Raising a lower bound with cutting planes, one fixed square at a time: one C–C σ bond and one C–N π bond of cyanogen with its C2–C3 bond stretched to 1.60 Å

Cyanogen (C₂N₂, SMILES N#CC#N, with its heavy atoms numbered from the left), with its C2–C3 bond stretched from 1.38 to 1.60 Å. Bond lengths in Å: C3–N4 1.15. We keep 4 electrons in 4 atom-centred combinations of RHF/6-31G orbitals, and freeze the other 22. They are 1 = sp(C2→C3), 2 = sp(C3→C2), 3 = p(C3), 4 = p(N4).

Let a_p and b_p remove an up and a down electron from orbital p, and E_pq = a_p†a_q + b_p†b_q. Then H = Σ h_pq E_pq + ½ Σ (pq|rs) (E_pq E_rs − δ_qr E_ps) is defined by these rounded integrals, with h_pq = h_qp and (pq|rs) = (qp|rs) = (rs|pq). Any others are set to zero. That can drop small repulsion integrals, apart from their mean field, which we add to h. With that and the rounding, this H is only a model of the active space. Energies are in millihartree.
h11 = −1697, h22 = −2005, h33 = −1764, h44 = −1433, h12 = −401, h34 = −180
(11|11) = 825, (11|22) = 496, (11|33) = 372, (11|44) = 220, (22|22) = 825, (22|33) = 631, (22|44) = 324, (33|33) = 640, (33|44) = 373, (44|44) = 753
(12|12) = 10, (13|13) = 2, (23|23) = 85, (24|24) = 2, (34|34) = 5
(11|12) = −8, (11|34) = −9, (22|12) = −8, (22|34) = −18, (33|12) = −12, (33|34) = −8, (44|12) = −7, (44|34) = −15
(13|23) = 3, (14|23) = 2, (23|24) = −9

E₀ is the lowest energy of this finite-basis H for 4 electrons with total spin 0. ⟨H⟩ is linear in the moments γ_pq = ⟨E_pq⟩ and Γ(pq|rs) = ⟨E_pq E_rs⟩ − δ_qr γ_ps, the spin-free one- and two-electron reduced density matrices (RDMs). As H is real, we can take the state to be real, with γ_pq = γ_qp and Γ(pq|rs) = Γ(rs|pq) = Γ(qp|sr). Minimizing ⟨H⟩ over all values of the moments that meet a chosen set of necessary conditions is a semidefinite program, and gives a lower bound (the variational 2-RDM method, or bootstrap).

Our operators are the excitations E_pq, the triplet excitations M_pq = √6 b_p†a_q, the singlet pairs S_pq = b_q a_p + b_p a_q, the triplet pairs T_pq = √6 a_q a_p, the hole pairs S† and T†, and c_p = √2 a_p and c†. The square roots only clear fractions. Averaging a state over all directions of its spin leaves γ and Γ unchanged, so we always do so, for trial states too. Then γ and Γ determine the averages of our operators' products. Normal ordering gives
⟨M_pq†M_rs⟩ = 3δ_pr γ_qs − Γ(qp|rs) − 2Γ(qs|rp)
⟨S_pq†S_rs⟩ = Γ(pr|qs) + Γ(ps|qr)
⟨T_pq†T_rs⟩ = Γ(pr|qs) − Γ(ps|qr)
For holes, add 2δ_pq w_rs + 2δ_rs w_pq − δ_ps w_rq − δ_rq w_ps to each Γ(pq|rs), where w = δ − γ.

The N-representability conditions that we impose are:
- Sum rules, two for the number of electrons and one for the total spin: Σ γ_pp = 4, Σ_r Γ(pq|rr) = 3γ_pq and Σ_r Γ(pr|rq) = 0.
- Box bounds: 0 ≤ γ_pp ≤ 2, 0 ≤ Γ(pp|qq) ≤ 4, and any other γ is within ±1 and Γ within ±2.
- ⟨A†A⟩ ≥ 0 for each single operator A above.
- The square O†O has ⟨O†O⟩ ≥ 0 for every real combination O of the operators in a chosen basis, so that their moment matrix ⟨A†B⟩ is positive semidefinite. It has a block for each type of operator, and the constant 1 counts as type E. Complete blocks give the P (S, T), Q (S†, T†) and G (E, M) conditions.

This H is small enough to diagonalize, so we do that first. To make a trial state, we take the main kets of the exact lowest state, and optimize and round their amplitudes. This trial state, which we don't normalize, gives an upper bound. In its kets, pq creates the singlet pair a_p†b_q† + a_q†b_p†, and pp creates a_p†b_p†.
ψ = 50|12 34⟩ + 40|11 34⟩ + 40|22 34⟩ + 35|12 44⟩ + 32|12 33⟩ + 31|22 44⟩ + 28|11 33⟩ + 27|11 44⟩ + 25|22 33⟩ + 4|14 23⟩
Its energy is U ≈ −5523.346, and its correlation energy, counted from the determinant of its most occupied natural orbitals, is 48. The orbitals hold 1.00, 1.00, 0.97 and 1.03 electrons. By the gap we mean U minus the lower bound, and by a gain or loss a rise or fall of the lower bound. We also solve with complete blocks beforehand, and use that bound and E₀ to judge our progress and decide when to stop.

We start with these operators in the basis:
Complete blocks: E
The bound is then −5582.0.

Instead of enlarging the basis, we now add cutting planes: single conditions ⟨O†O⟩ ≥ 0, in which O has up to 5 terms with fixed coefficients. The most violated cut on a few operators is the lowest eigenvector of their moment matrix at the minimizer. We also try 1 − θ times that matrix plus θ times the trial state's, which favours an O that nearly annihilates ψ. The eigenvectors are scaled and rounded to integers.

If the square averages to −v at the minimizer and to s in ψ, then moving the minimizer a fraction v/(v + s) of the way to ψ satisfies the cut. So its gain has the ceiling gap × v/(v + s). At each step we search all the operators, in the basis or not, for small sets that give a violated cut, and shortlist up to ten by cheap estimates that use ψ. We make their cuts for θ = 0, 0.5, 0.8 and 0.95, and discard any that the minimizer satisfies. We try the rest by solving again, and keep the best. Those that we show or work through are picked afterwards: the winner, and a random sample that favours cuts from the same set. Choices are made before rounding, and ties or very near ties are broken arbitrarily. Gains, losses and computed bounds follow from the rounded gaps, so a very small gain or loss shows as zero. Moments, matrix entries, weights and other diagnostics are each rounded from unrounded values, so they can disagree in the last digits, or show as zero when small. Numbers are computed in floating point unless they are called proved. Proved bounds are rounded outwards, and the windows between them come from the printed numbers, as do percentages. By the minimizer we mean the optimal moments, taken near their analytic centre if they aren't unique.

The dual solution is a certificate: it writes ⟨H⟩ as the bound plus nonnegative terms, such as weighted squares. A term's slack is its value in ψ, so the slacks add up to the gap and show where the bound, or ψ, falls short. In a tight certificate, an operator's square can therefore have a large weight only if the operator nearly annihilates ψ. A certificate's split into squares isn't unique, so squares that we quote in different places can come from different splits.

Step 1. The gap is 58.7. We try 22 cuts, and show 5.
The minimizer has Γ(34|34) = −0.07 (0.32 in ψ; coefficient 5 in ⟨H⟩, counting every term with this moment). For A = M34, B = M43 and C = M44,
⟨A†A⟩ = 3γ44 − 2Γ(33|44) − Γ(34|43) = 0.78
⟨A†B⟩ = −3Γ(34|34) = 0.214, ⟨B†B⟩ = 3γ33 − 2Γ(33|44) − Γ(34|43) = 0.62
⟨A†C⟩ = −3Γ(34|44) = −1.434, ⟨B†C⟩ = 3γ34 − 3Γ(34|44) = 1.33, ⟨C†C⟩ = 3γ44 − 3Γ(44|44) = 2.30
In ψ, these entries are 1.07; −0.97, 0.90; −1.465, 1.34, 2.02.
θ | O | ⟨O†O⟩ | in ψ | ceiling | gain
0 | A − B + C | −2.3 | 0.32 | 52 | 18.2
0.8 | 4C + 3A − 3B | −21 | 0.2 | 58 | 24.8
0.5 | 3 M34 − 3 M43 − 2 M33 + 2 M44 | −21 | 0.2 | 58 | 24.8
0.5 | 4 S11 − 3 S12 | −0.90 | 0.13 | 51 | 6.4
0.8 | 3 S44† + 2 S34† | −0.77 | 0.007 | 58 | 8.3
We keep the square of 4 M44 + 3 M34 − 3 M43. The operator M43 − M44 takes an electron from the antibonding combination of p(C3) and p(N4), φ3 − φ4 (where φ_p is orbital p), which holds only 0.07 electrons. So its square averages to only 0.24 in ψ, against 0.90 for M43 alone.

Step 2. The gap is 33.9. We try 25 cuts, and show 7.
Slack in each block or other part of the certificate, leaving out any that rounds to zero: single operators 0.5, E 32.9, cuts 0.5.
Terms with most slack, taking at most one from each block: the square of E11 − 0.82 E22 + 0.55 E21 − 0.54 E12 + … with weight 154 has 16.
The minimizer has Γ(22|22) = 0.29 (0.41 in ψ). For A = S22† and B = S12†,
⟨A†A⟩ = 4 − 4γ22 + 2Γ(22|22) = 0.580
⟨A†B⟩ = −2γ12 + 2Γ(12|22) = −0.9563, ⟨B†B⟩ = 2 − γ11 − γ22 + Γ(11|22) + Γ(12|21) = 1.419
In ψ, these entries are 0.8105; −0.9769, 1.1791.
θ | O | ⟨O†O⟩ | in ψ | ceiling | gain
0 | 3A + 2B | −0.58 | 0.29 | 22.6 | 4.7
0.5 | 4A + 3B | −0.90 | 0.13 | 30 | 4.3
0.8 | 5A + 4B | −1.0 | 0.05 | 32 | 3.0
0.95 | 11A + 9B | −4.2 | 0.15 | 33 | 2.5
0.95 | 5 M12 − 5 M21 − 4 M11 + 4 M22 | −32 | 0.5 | 33 | 22.4
0.5 | 3 S12 − 2 S11 − 2 S22 | −3.6 | 0.13 | 33 | 19.4
0.95 | 5 S12† + 3 S11† + 3 S22† | −7.1 | <0.01 | 34 | 19.4
We keep the square of 5 M12 − 5 M21 − 4 M11 + 4 M22. The operator M22 + M12 puts an electron into the bonding combination of sp(C3→C2) and sp(C2→C3), φ2 + φ1, which already holds 1.98 electrons. So its square averages to only 0.060 in ψ, against 1.8 for M22 alone.

Step 3. The gap is 11.49. We try 16 cuts, and show 6.
Slack by part: single operators 0.3, E 10.2, cuts 1.0.
Terms with most slack: the square of E23 + 0.83 E32 + 0.69 E13 − 0.55 E31 + … with weight 92 has 6.4.
The minimizer has Γ(13|24) = 0.11 (0.00 in ψ; coefficient 0 in ⟨H⟩). For A = T12† and B = T34†,
⟨A†A⟩ = 6 − 3γ11 − 3γ22 + Γ(11|22) − Γ(12|21) = 0
⟨A†B⟩ = Γ(13|24) − Γ(14|23) = 0.0303, ⟨B†B⟩ = 6 − 3γ33 − 3γ44 + Γ(33|44) − Γ(34|43) = 0
In ψ, these entries are 0.00413; 0, 0.00413.
θ | O | ⟨O†O⟩ | in ψ | ceiling | gain
0 | A − B | −0.061 | 0.0083 | 10.1 | 2.21
0 | 3 M12 + 3 M43 − 2 M11 + 2 M33 | −2.5 | 0.37 | 10.0 | 0.04
0.5 | 3 S11 + 3 S33 − 2 S12 − 2 S34 | −2.3 | 0.29 | 10.2 | 2.31
0 | 4 S11† + 3 S12† + S33† | −1.2 | 0.86 | 6.7 | 0.93
0.95 | 6 S44† + 5 S22† + 4 S12† + 4 S34† | −6.8 | 0.08 | 11.4 | 1.40
0.95 | T12 − T34 | −0.061 | 0.0083 | 10.1 | 2.21
We keep the square of 3 S11 + 3 S33 − 2 S12 − 2 S34. The operator S34 − S33 takes an electron from the antibonding combination of p(N4) and p(C3), φ4 − φ3, which holds only 0.07 electrons. So its square averages to only 0.15 in ψ, against 1.3 for S34 alone.

Step 4. The gap is 9.18. We try 12 cuts, and show 8.
The minimizer has Γ(13|13) = −0.031 (0.000 in ψ; coefficient 2 in ⟨H⟩) and Γ(13|23) = −0.029 (0.000 in ψ; coefficient 6 in ⟨H⟩). For A = S11†, B = S33†, C = S12† and D = S34†,
⟨A†A⟩ = 4 − 4γ11 + 2Γ(11|11) = 0.774
⟨A†B⟩ = 2Γ(13|13) = −0.062, ⟨B†B⟩ = 4 − 4γ33 + 2Γ(33|33) = 0.712
⟨A†C⟩ = −2γ12 + 2Γ(11|12) = −0.978, ⟨B†C⟩ = 2Γ(13|23) = −0.058, ⟨C†C⟩ = 2 − γ11 − γ22 + Γ(11|22) + Γ(12|21) = 1.22
⟨A†D⟩ = 2Γ(13|14) = 0.043, ⟨B†D⟩ = −2γ34 + 2Γ(33|34) = −0.981, ⟨C†D⟩ = Γ(13|24) + Γ(14|23) = 0.059, ⟨D†D⟩ = 2 − γ33 − γ44 + Γ(33|44) + Γ(34|43) = 1.33
In ψ, these entries are 0.823; 0, 0.712; −0.9845, 0, 1.179; 0, −0.9767, 0, 1.3427.
θ | O | ⟨O†O⟩ | in ψ | ceiling | gain
0 | 5A + 5B + 4C + 3D | −2.6 | 0.64 | 7.4 | 0.47
0.5 | 6A + 6B + 5C + 4D | −4.0 | 0.27 | 8.6 | 0.58
0.8 | 7A + 7B + 6C + 5D | −5.2 | 0.16 | 8.9 | 0.55
0.95 | 11A + 11B + 9C + 8D | −13 | 0.3 | 9.0 | 0.56
0.8 | 5 M12 + 5 M43 − 4 M11 + 3 M33 | −7.6 | 0.25 | 8.9 | 0.07
0 | 3 S22 + 3 S44 − 2 S12 − 2 S34 | −1.1 | 0.37 | 6.9 | 0.17
0.95 | T12 − T34 | −0.021 | 0.0083 | 6.6 | 0.54
0.8 | T12† − T34† | −0.021 | 0.0083 | 6.6 | 0.54
We keep the square of 6 S11† + 6 S33† + 5 S12† + 4 S34†. The operator S34† + S33† puts an electron into the bonding combination of p(N4) and p(C3), φ4 + φ3, which already holds 1.93 electrons. So its square averages to only 0.10 in ψ, against 1.3 for S34† alone.

Step 5. The gap is 8.60. We try 21 cuts, and show 7.
Slack by part: single operators 0.5, E 6.7, cuts 1.4.
The minimizer has Γ(23|32) = −0.60 (−0.53 in ψ; coefficient 85 in ⟨H⟩). For A = S23 and B = S13,
⟨A†A⟩ = Γ(22|33) + Γ(23|32) = 0.34241
⟨A†B⟩ = Γ(12|33) + Γ(13|32) = 0.47578, ⟨B†B⟩ = Γ(11|33) + Γ(13|31) = 0.62821
In ψ, these entries are 0.43102; 0.4760, 0.54374.
θ | O | ⟨O†O⟩ | in ψ | ceiling | gain
0 | 4A − 3B | −0.29 | 0.37 | 3.8 | 0.40
0.5 | 5A − 4B | −0.42 | 0.44 | 4.2 | 0.36
0.8 | 6A − 5B | −0.51 | 0.55 | 4.1 | 0.27
0.95 | 7A − 6B | −0.57 | 0.71 | 3.8 | 0.18
0.95 | 7 M12 + 7 M21 − 7 M43 − 6 M34 | −38 | 2.8 | 8.0 | 0.04
0.5 | 5 M21 − 4 M22 − M43 | −3.0 | 0.66 | 7.0 | 0.60
0.5 | 5 S14† + 4 S24† | −0.35 | 0.44 | 3.8 | 0.19
We keep the square of 5 M21 − 4 M22 − M43. The operator M22 − M21 takes an electron from the antibonding combination of sp(C3→C2) and sp(C2→C3), φ2 − φ1, which holds only 0.019 electrons. So its square averages to only 0.064 in ψ, against 1.8 for M22 alone.

Step 6. The gap is 8.00. We try 13 cuts, and show 5.
Terms with most slack: the square of E23 + 0.77 E13 + 0.67 E32 − 0.62 E31 + … with weight 87 has 3.5.
The minimizer has Γ(12|34) = 1.04 (0.95 in ψ; coefficient 0 in ⟨H⟩) and Γ(33|34) = 0.454 (0.446 in ψ; coefficient −16 in ⟨H⟩). For A = M43, B = M33 and C = M12,
⟨A†A⟩ = 3γ33 − 2Γ(33|44) − Γ(34|43) = 0.911
⟨A†B⟩ = −3Γ(33|34) = −1.363, ⟨B†B⟩ = 3γ33 − 3Γ(33|33) = 2.00
⟨A†C⟩ = −Γ(12|34) − 2Γ(14|32) = −0.24, ⟨B†C⟩ = −Γ(12|33) − 2Γ(13|32) = −0.004, ⟨C†C⟩ = 3γ22 − 2Γ(11|22) − Γ(12|21) = 1.15
In ψ, these entries are 0.8958; −1.3392, 2.0202; −0.061, 0, 1.24.
θ | O | ⟨O†O⟩ | in ψ | ceiling | gain
0 | 6A + 4B + C | −2.4 | 0.80 | 6.0 | 0.57
0.8 | 12A + 8B + C | −7.2 | 0.94 | 7.1 | 0.43
0.95 | 15A + 10B + C | −10 | 1.2 | 7.1 | 0.36
0.5 | 8 M43 + 7 M12 − 5 M11 + 5 M33 | −18 | 1.0 | 7.6 | 1.10
0 | T12† − T34† | −0.039 | 0.0083 | 6.6 | 0.47
We keep the square of 8 M43 + 7 M12 − 5 M11 + 5 M33. To see why M43 and M33 go together, note that M43|12 33⟩ = −M33|12 34⟩. These kets have amplitudes 32 and 50 in ψ, so they cancel in M43 + 0.64 M33. Its square averages to 0.0091 in ψ, against 0.90 for M43 alone.

Step 7. The gap is 6.90. We try 19 cuts, and show 4.
The minimizer has Γ(13|24) = 0.07 (0.00 in ψ; coefficient 0 in ⟨H⟩). For A = T12 and B = T34,
⟨A†A⟩ = Γ(11|22) − Γ(12|21) = 0
⟨A†B⟩ = Γ(13|24) − Γ(14|23) = 0.022, ⟨B†B⟩ = Γ(33|44) − Γ(34|43) = 0
In ψ, these entries are 0.00413; 0, 0.00413.
θ | O | ⟨O†O⟩ | in ψ | ceiling | gain
0 | A − B | −0.044 | 0.0083 | 5.8 | 0.47
0.5 | 10 M31 − 10 M42 − 9 M32 + 9 M41 + M24 | −29 | 3.4 | 6.2 | 0.27
0.5 | 5 S22 − 4 S12 | −0.33 | 0.062 | 5.8 | 0.18
0 | T12† − T34† | −0.044 | 0.0083 | 5.8 | 0.47
We keep the square of T12 − T34.

Step 8. The gap is 6.43. We try 16 cuts, and show 5.
The minimizer has Γ(13|42) = −0.53 (−0.47 in ψ; coefficient 0 in ⟨H⟩). For A = M12, B = M34, C = M11 and D = M33,
⟨A†A⟩ = 3γ22 − 2Γ(11|22) − Γ(12|21) = 1.16
⟨A†B⟩ = −Γ(12|43) − 2Γ(13|42) = 0.190, ⟨B†B⟩ = 3γ44 − 2Γ(33|44) − Γ(34|43) = 1.082
⟨A†C⟩ = 3γ12 − 3Γ(11|12) = 1.46, ⟨B†C⟩ = −Γ(11|34) − 2Γ(13|41) = −0.024, ⟨C†C⟩ = 3γ11 − 3Γ(11|11) = 1.825
⟨A†D⟩ = −Γ(12|33) − 2Γ(13|32) = 0.008, ⟨B†D⟩ = 3γ34 − 3Γ(33|34) = 1.483, ⟨C†D⟩ = −Γ(11|33) − 2Γ(13|31) = −0.153, ⟨D†D⟩ = 3γ33 − 3Γ(33|33) = 1.99
In ψ, these entries are 1.24; 0.054, 1.072; 1.477, −0.003, 1.775; 0, 1.465, −0.103, 2.02.
θ | O | ⟨O†O⟩ | in ψ | ceiling | gain
0 | 3A − 3B − 2C + 2D | −2.3 | 0.50 | 5.3 | 0.88
0.5 | 6B − 5A + 4C − 4D | −7.9 | 0.82 | 5.8 | 1.01
0.8 | 11 M12 + 9 M22 − M34 | −6.8 | 1.1 | 5.5 | 0.51
0.95 | 15 M34 − 11 M33 − M12 | −9.4 | 1.8 | 5.4 | 0.21
0.8 | 6 S22 − 5 S12 | −0.58 | 0.038 | 6.0 | 0.27
We keep the square of 6 M34 − 5 M12 + 4 M11 − 4 M33. Note that M34|12 44⟩ = M33|12 34⟩. These kets have amplitudes 35 and 50 in ψ, so they cancel in M34 − 0.7 M33. Its square averages to 0.011 in ψ, against 1.1 for M34 alone.

Step 9. The gap is 5.42. We try 19 cuts, and show 6.
Slack by part: single operators 0.1, E 3.4, cuts 1.9.
Terms with most slack: the square of E23 + 0.74 E13 − 0.5 E31 + 0.49 E32 + … with weight 95 has 1.9; the square of M12 − M21 − 0.8 M11 + 0.8 M22 with weight 28 has 0.6; the square of M44 + 0.75 M34 − 0.75 M43 with weight 25 has 0.38.
The minimizer has Γ(24|24) = −0.08 (0.00 in ψ; coefficient 2 in ⟨H⟩). For A = S22†, B = S44†, C = S12† and D = S34†,
⟨A†A⟩ = 4 − 4γ22 + 2Γ(22|22) = 0.78
⟨A†B⟩ = 2Γ(24|24) = −0.157, ⟨B†B⟩ = 4 − 4γ44 + 2Γ(44|44) = 0.60
⟨A†C⟩ = −2γ12 + 2Γ(12|22) = −0.98, ⟨B†C⟩ = 2Γ(14|24) = 0.014, ⟨C†C⟩ = 2 − γ11 − γ22 + Γ(11|22) + Γ(12|21) = 1.21
⟨A†D⟩ = 2Γ(23|24) = 0.00, ⟨B†D⟩ = −2γ34 + 2Γ(34|44) = −0.900, ⟨C†D⟩ = Γ(13|24) + Γ(14|23) = 0.11, ⟨D†D⟩ = 2 − γ33 − γ44 + Γ(33|44) + Γ(34|43) = 1.34
In ψ, these entries are 0.81; 0, 0.5945; −0.977, 0, 1.18; 0, −0.893, 0, 1.343.
θ | O | ⟨O†O⟩ | in ψ | ceiling | gain
0 | 3A + 3B + 2C + 2D | −1.7 | 0.29 | 4.6 | 0.52
0.5 | 5B + 4A + 3C + 3D | −4.0 | 0.29 | 5.1 | 0.60
0.8 | 6B + 5A + 4C + 4D | −5.7 | 0.08 | 5.3 | 0.57
0.8 | 22 S11 − 18 S12 + S44 | −9.1 | 1.3 | 4.7 | 0.35
0.5 | 10 S22† + 8 S12† + S44† | −2.9 | 0.80 | 4.2 | 0.31
0.8 | 18 S44† + 12 S34† + S22† | −8.3 | 1.1 | 4.8 | 0.22
We keep the square of 5 S44† + 4 S22† + 3 S12† + 3 S34†. Note that S44†|12 33⟩ = −S34†|12 34⟩. These kets have amplitudes 32 and 50 in ψ, so they cancel in S44† + 0.64 S34†. Its square averages to 0.0016 in ψ, against 0.59 for S44† alone.

Step 10. The gap is 4.82. We try 20 cuts, and show 6.
The minimizer has Γ(23|23) = −0.04 (0.00 in ψ; coefficient 85 in ⟨H⟩). For A = S22†, B = S33†, C = S12† and D = S34†,
⟨A†A⟩ = 4 − 4γ22 + 2Γ(22|22) = 0.782
⟨A†B⟩ = 2Γ(23|23) = −0.0883, ⟨B†B⟩ = 4 − 4γ33 + 2Γ(33|33) = 0.7345
⟨A†C⟩ = −2γ12 + 2Γ(12|22) = −0.977, ⟨B†C⟩ = 2Γ(13|23) = −0.0157, ⟨C†C⟩ = 2 − γ11 − γ22 + Γ(11|22) + Γ(12|21) = 1.208
⟨A†D⟩ = 2Γ(23|24) = 0.008, ⟨B†D⟩ = −2γ34 + 2Γ(33|34) = −0.9877, ⟨C†D⟩ = Γ(13|24) + Γ(14|23) = 0.097, ⟨D†D⟩ = 2 − γ33 − γ44 + Γ(33|44) + Γ(34|43) = 1.33
In ψ, these entries are 0.8105; 0, 0.712; −0.977, 0, 1.179; 0, −0.9767, 0, 1.343.
θ | O | ⟨O†O⟩ | in ψ | ceiling | gain
0 | 7A + 6B + 5C + 4D | −3.6 | 1.0 | 3.8 | 0.27
0.5 | 10A + 9B + 8C + 6D | −8.0 | 0.72 | 4.4 | 0.35
0.8 | 11A + 10B + 9C + 7D | −9.4 | 0.39 | 4.6 | 0.33
0.95 | 17A + 14C + 14B + 10D | −20 | 0.6 | 4.7 | 0.31
0 | 15 S11 − 12 S12 + S34 | −2.9 | 1.8 | 3.0 | 0.11
0.5 | 11 S22† + 9 S12† + S33† | −2.5 | 0.86 | 3.6 | 0.12
We keep the square of 10 S22† + 9 S33† + 8 S12† + 6 S34†. Note that S33†|12 44⟩ = −S34†|12 34⟩. These kets have amplitudes 35 and 50 in ψ, so they cancel in S33† + 0.7 S34†. Its square averages to 0.0024 in ψ, against 0.71 for S33† alone.

Step 11. The gap is 4.47. We try 17 cuts, and show 7.
The minimizer has γ11 = 1.001 (0.997 in ψ) and Γ(14|14) = −0.024 (0.000 in ψ; coefficient 0 in ⟨H⟩). For A = S11†, B = S12† and C = S44†,
⟨A†A⟩ = 4 − 4γ11 + 2Γ(11|11) = 0.79705
⟨A†B⟩ = −2γ12 + 2Γ(11|12) = −0.97553, ⟨B†B⟩ = 2 − γ11 − γ22 + Γ(11|22) + Γ(12|21) = 1.1986
⟨A†C⟩ = 2Γ(14|14) = −0.048, ⟨B†C⟩ = 2Γ(14|24) = −0.0443, ⟨C†C⟩ = 4 − 4γ44 + 2Γ(44|44) = 0.61
In ψ, these entries are 0.82301; −0.98448, 1.17914; 0, 0, 0.594.
θ | O | ⟨O†O⟩ | in ψ | ceiling | gain
0 | 15A + 12B + 2C | −1.8 | 2.9 | 1.71 | 0.03
0.5 | 12A + 10B + C | −0.92 | 0.75 | 2.46 | 0.02
0.8 | 29A + 24B + C | −1.5 | 1.5 | 2.24 | 0.00
0.5 | 6 M34 + 5 M21 + 4 M11 − 4 M33 | −2.8 | 0.37 | 3.9 | 0.07
0.95 | 17 S22 − 14 S12 + 9 S33 − 8 S44 | −16 | 0.7 | 4.3 | 0.15
0 | 5 S11† + 5 S44† + 4 S12† + 3 S34† | −2.0 | 0.22 | 4.0 | 0.20
0 | 5 S33† + 5 S34† + 2 S44† | −0.36 | 0.019 | 4.2 | 0.05
We keep the square of 5 S11† + 5 S44† + 4 S12† + 3 S34†. Note that S11†|22 34⟩ = −S12†|12 34⟩. These kets have amplitudes 40 and 50 in ψ, so they cancel in S11† + 0.8 S12†. Its square averages to 0.0025 in ψ, against 0.82 for S11† alone.

Steps 12 to 19, showing only what we keep:
step | gap | θ | O | ⟨O†O⟩ | in ψ | ceiling | gain
12 | 4.27 | 0 | 8 S44 + 7 S22 − 6 S34 − 5 S12 | −3.7 | 1.0 | 3.4 | 0.09
13 | 4.18 | 0 | 4 S12 − 3 S11 − 3 S33 − 2 S22 + 2 S34 | −0.38 | 0.037 | 3.8 | 0.21
14 | 3.97 | 0.5 | 4 M21 − 4 M33 − 3 M22 + 3 M34 − 3 M43 | −0.91 | 0.090 | 3.6 | 0.23
15 | 3.74 | 0.5 | 5 S23 − 4 S13 + 4 S14 − 4 S24 | −1.1 | 0.04 | 3.6 | 0.11
16 | 3.63 | 0.95 | 15 M12 + 13 M22 + 13 M34 − 10 M33 | −5.0 | 2.3 | 2.49 | 0.05
17 | 3.58 | 0.5 | 22 S12† + 15 S11† + 12 S22† − S34† | −5.2 | 1.6 | 2.74 | 0.20
18 | 3.38 | 0.8 | 23 S33 − 15 S34 − 13 S11 + 11 S12 | −6.8 | 0.77 | 3.0 | 0.12
19 | 3.26 | 0.5 | 8 M34 + 7 M44 + 3 M21 + 2 M11 − 2 M43 | −0.53 | 0.23 | 2.27 | 0.08

With 19 cuts, the bound is −5526.53 and the gap is 3.18. We stop here to keep the program small. These are the cuts' weights in the final certificate, and what each is now worth:
step | gain when added | weight now | loss if removed now
1 | 24.8 | 0 | 0.00
2 | 22.4 | 0.20 | 0.09
3 | 2.31 | 0 | 0.00
4 | 0.58 | 0 | 0.00
5 | 0.60 | 0 | 0.00
6 | 1.10 | 0.15 | 0.43
7 | 0.47 | 28 | 0.62
8 | 1.01 | 0.066 | 0.01
9 | 0.60 | 0.12 | 0.01
10 | 0.35 | 0.14 | 0.86
11 | 0.20 | 0.11 | 0.01
12 | 0.09 | 0.017 | 0.01
13 | 0.21 | 1.9 | 0.42
14 | 0.23 | 0.76 | 0.15
15 | 0.11 | 0.69 | 0.40
16 | 0.05 | 0.070 | 0.39
17 | 0.20 | 0.11 | 0.29
18 | 0.12 | 0.046 | 0.20
19 | 0.08 | 0.23 | 0.08
Putting the cuts' terms into the basis instead (26 more operators), so that the solver can choose the coefficients, leaves a gap of 2.480.

Completing every block, which gives all of P, Q and G, would leave a gap of 2.480. Adding the T1 and T2 conditions as well, ⟨O†O + OO†⟩ ≥ 0 for every cubic O, would leave 0.415.

The sum-of-squares certificate for the conditions that we chose, rounded to rational numbers and verified in exact arithmetic, proves E₀ ≥ −5526.53.

With the trial state, we have proved −5526.53 ≤ E₀ ≤ −5523.34, a window of 3.19, or 6.6% of ψ's correlation energy. Our earlier diagonalization gave E₀ ≈ −5523.76, so the lower bound is off by 2.77 and the upper by 0.42.